Consistent marginals for the XXZ chain with three-spin hopping

Each site n ∈ ℤ has a spin ½, with Pauli matrices Xₙ, Yₙ, Zₙ, and

H = Σₙ [XₙXₙ₊₁ + YₙYₙ₊₁ + XₙZₙ₊₁Xₙ₊₂ + YₙZₙ₊₁Yₙ₊₂ − 0.5 ZₙZₙ₊₁].

Bound the ground-state energy per site, e, by requiring a cluster's density matrix to look translation invariant.

Gaps and percentages come from the printed, rounded numbers, unless stated otherwise.

On sites 1, 2, 3, sharing each term equally among its copies gives

K = (1/2) (X₁X₂ + X₂X₃ + Y₁Y₂ + Y₂Y₃) + X₁Z₂X₃ + Y₁Z₂Y₃ − (1/4) (Z₁Z₂ + Z₂Z₃),

whose translates add up to H. The sectors of K begin at −(3 + √57)/4 ≈ −2.6375 for even parity of the number of steps down from all spins up and −2 for odd. So e ≥ −2.638 (bounds are verified and rounded outwards). Averaged over translations, the true state has the same reduced density matrix (marginal) on sites 1, 2 and on 2, 3, and minimizing ⟨K⟩ under that condition raises the bound to −2.5. To see what matters, each row below requires one more operator to have the same mean on all its copies in the cluster. Each was picked for its gain and simplicity, from up to 13 tried at that step.

operator | copies' means in the previous optimal density matrix | e ≥ | part of the full gain so far
Zₙ | −0.17, −0.66, −0.17 | −2.5 | 100%

The multipliers of these conditions add terms that cancel between translates. Rounded, they give the certificate

K′ = 0.5 X₁X₂ + 0.5 X₂X₃ + 0.5 Y₁Y₂ + 0.5 Y₂Y₃ + X₁Z₂X₃ + Y₁Z₂Y₃ − 0.25 Z₁Z₂ − 0.25 Z₂Z₃ + 0.25 Z₁ − 0.5 Z₂ + 0.25 Z₃.

On ↑↑↑, ↑↓↓, ↓↑↓, ↓↓↑ the matrix is [[−0.5, 0, 0, 0], [0, 0.5, 1, −2], [0, 1, −0.5, 1], [0, −2, 1, 0.5]]. The sectors of K′ begin at −2.5 for even parity and −2.5 for odd. So e ≥ −2.5.

On sites 1…4, equal shares give −2.140, and equal marginals on 1, 2, 3 and on 2, 3, 4 give −2.001.

operator | copies' means in the previous optimal density matrix | e ≥ | part of the full gain so far | lost if only this row is dropped (from unrounded values)
XₙXₙ₊₁ | −0.08, −0.37, −0.08 | −2.103 | 27% | 46%
YₙYₙ₊₁ | 0.08, −0.38, 0.08 | −2.007 | 96% | 19%
ZₙZₙ₊₁ | 0.08, −0.08, 0.08 | −2.007 | 96% | 3%
Zₙ | −0.27, −0.36, −0.36, −0.27 | −2.004 | 98% | 1%
ZₙXₙ₊₁Xₙ₊₂ | 0.221, 0.247 | −2.003 | 99% | 0.7%

Rounded, the multipliers of these conditions give

K″ = 0.48 X₁X₂ + 0.04 X₂X₃ + 0.48 X₃X₄ + 0.4 Y₁Y₂ + 0.12 Y₂Y₃ + 0.48 Y₃Y₄ + 0.5 X₁Z₂X₃ + 0.5 X₂Z₃X₄ + 0.5 Y₁Z₂Y₃ + 0.5 Y₂Z₃Y₄ − 0.14 Z₁Z₂ − 0.22 Z₂Z₃ − 0.14 Z₃Z₄ + 0.02 Z₁ − 0.02 Z₂ − 0.02 Z₃ + 0.02 Z₄ − 0.06 Z₁X₂X₃ + 0.06 Z₂X₃X₄.

The sectors of K″ begin at −2.0034 for even parity and −2.0028 for odd. So e ≥ −2.004. The last row's −2.003 uses the multipliers before rounding, and the full −2.001 uses all the conditions, in separate certificates.

Matrix-product states of bond dimension χ give e ≤ −1.556 (χ = 2), −1.584 (χ = 4), −1.590 (χ = 8), −1.599 (χ = 16) and −1.602 (χ = 32). The best product state found has −1.258, so the correlation energy is about 0.344. The table's three lower bounds impose no condition, equal means for the terms of H, and equal marginals. The gap from the third to −1.602 is given relative to the correlation energy.

cluster | states | no condition | terms of H | marginals | gap | time
1, 2, 3 | 8 | −2.638 | −2.638 | −2.5 | 261% | 0.4 s
1…4 | 16 | −2.140 | −2.007 | −2.001 | 116% | 0.03 s
1…5 | 32 | −1.887 | −1.831 | −1.788 | 54% | 0.04 s
1…6 | 64 | −1.836 | −1.766 | −1.759 | 46% | 0.07 s
1…7 | 128 | −1.823 | −1.739 | −1.735 | 39% | 0.5 s

Hence −1.735 ≤ e ≤ −1.602. The lower bound comes from the marginals on sites 1…7, by a separate certificate that is not printed. On sites 1…7, operators outside H close 3% of the gap left at −1.739.

uncertified mean | optimum on 3 spins | on 7 | trial state
XₙXₙ₊₁ | −0.667 | −0.228 | −0.391
YₙYₙ₊₁ | −0.667 | −0.228 | −0.373
XₙZₙ₊₁Xₙ₊₂ | −0.667 | −0.638 | −0.453
YₙZₙ₊₁Yₙ₊₂ | −0.667 | −0.638 | −0.406
ZₙZₙ₊₁ | −0.333 | 0.004 | −0.041
Zₙ | −0.333 | −0.143 | −0.248

The optimum has entropy under 0.01 bits on sites 1, 2, 3 but 0.92 on 1, 2, a drop that no translation-invariant state can have. On 1…7 the drop is 0.99 bits.

With coefficient g on O = ZₙZₙ₊₁, equal marginals within sites 1…6 and freshly optimized trial states with χ ≤ 16 give:

g | e ≥ | e ≤ | product state | gap | ⟨O⟩ at the optimum | in the trial state
−0.25 | −1.781 | −1.613 | −1.217 | 42% | −0.112 | −0.130
−0.5 | −1.759 | −1.589 | −1.258 | 51% | −0.067 | −0.061
−0.75 | −1.748 | −1.595 | −1.313 | 54% | −0.018 | 0.014
−1 | −1.749 | −1.606 | −1.385 | 65% | 0.026 | 0.076
−1.5 | −1.834 | −1.710 | −1.610 | 124% | 0.333 | 0.360